Inner projections for two particles on a sphere around a magnetic monopole, with dipolar repulsion

Two charged particles on a sphere that is pierced evenly by two flux quanta have H = ½(π₁² + π₂²) + V, with V = 5/r³ along the chord r, for unit radius. The π are kinetic momenta, every Landau level is kept, and there is no Zeeman term. E is the lowest level with total angular momentum 0, whose states are spatially symmetric.

Bounds are rounded outwards (lower ones down, upper ones up). Gaps come from the printed numbers.

Write the state as f(r) times the free state in the lowest Landau level. On f, H = 1 + K + V, and means ⟨…⟩ have the weight r⁵ on [0, 2]. Here Krᵏ = ¼k(k + 6) rᵏ − k(k + 4) rᵏ⁻², so Kr = −5/r + (7/4)r and Kr² = −12 + 4r². Its levels are 0, 4, 10, … ⟨Krᵏ⟩ = 0 and ⟨r⟩ = 12/7 give ⟨r⁻¹⟩ = 3/5, ⟨r²⟩ = 3, ⟨r³⟩ = 16/3, ⟨r⁴⟩ = 48/5, ⟨r⁵⟩ = 192/11, ⟨r⁶⟩ = 32 and ⟨r⁷⟩ = 768/13.

Schwarz's inequality gives V ≥ |g⟩⟨g|/⟨g²/V⟩ for any g. Choosing g = (K − ε)f makes this weaker repulsion solvable: it lifts as many of K's levels above ε as the quadratic form G = ⟨fg⟩ + ⟨g²/V⟩ has negative directions. Try f = 1, with Kf = 0 and 1/V = r³/5:
⟨r³f²⟩ = ⟨r³⟩ = 16/3.
So G = (16/15)ε² − ε, negative from 0 to 0.938. Hence E − 1 ≥ 0.937.

At ε = 1.081, one level must be lifted:
f = 1 − 3.7r + 0.37r²
g = 18.5/r − 5.521 − 2.4753r + 1.08003r²
⟨fg⟩ ≈ ⟨18.5/r − 73.971 + 24.7974r + 8.19587r² − 4.911972r³ + 0.3996111r⁴⟩ ≈ −18.1345
⟨g²/V⟩ ≈ ⟨68.45r − 40.8554r² − 12.22093r³ + 13.45867r⁴ − 1.159716r⁵ − 1.069359r⁶ + 0.233293r⁷⟩ ≈ 18.1220.
G ≈ −0.0125 < 0, so E − 1 ≥ 1.081. Bazley's projection on 1, 2, 4, 8 and 16 of K's eigenfunctions gives 0.937, 1.062, 1.08091, 1.0817176 and 1.081721002.

Building f from the first n of 1, r, r², …, with Rayleigh–Ritz in the same, encloses E − 1. Gaps are relative to V's shift of this level, about 1.08.
n | lower | upper | gap | time
2 | 1.0793 | 1.0827 | 0.31% | 10 ms
3 | 1.081680 | 1.081761 | 0.0075% | 10 ms
4 | 1.081698 | 1.081756 | 0.0054% | 20 ms
6 | 1.0817172 | 1.0817231 | 0.00055% | 30 ms
8 | 1.08172098 | 1.08172111 | 1.2×10⁻⁵% | 40 ms
12 | 1.0817210807 | 1.0817210853 | 4.3×10⁻⁷% | 80 ms
So 2.0817210807 ≤ E ≤ 2.0817210853.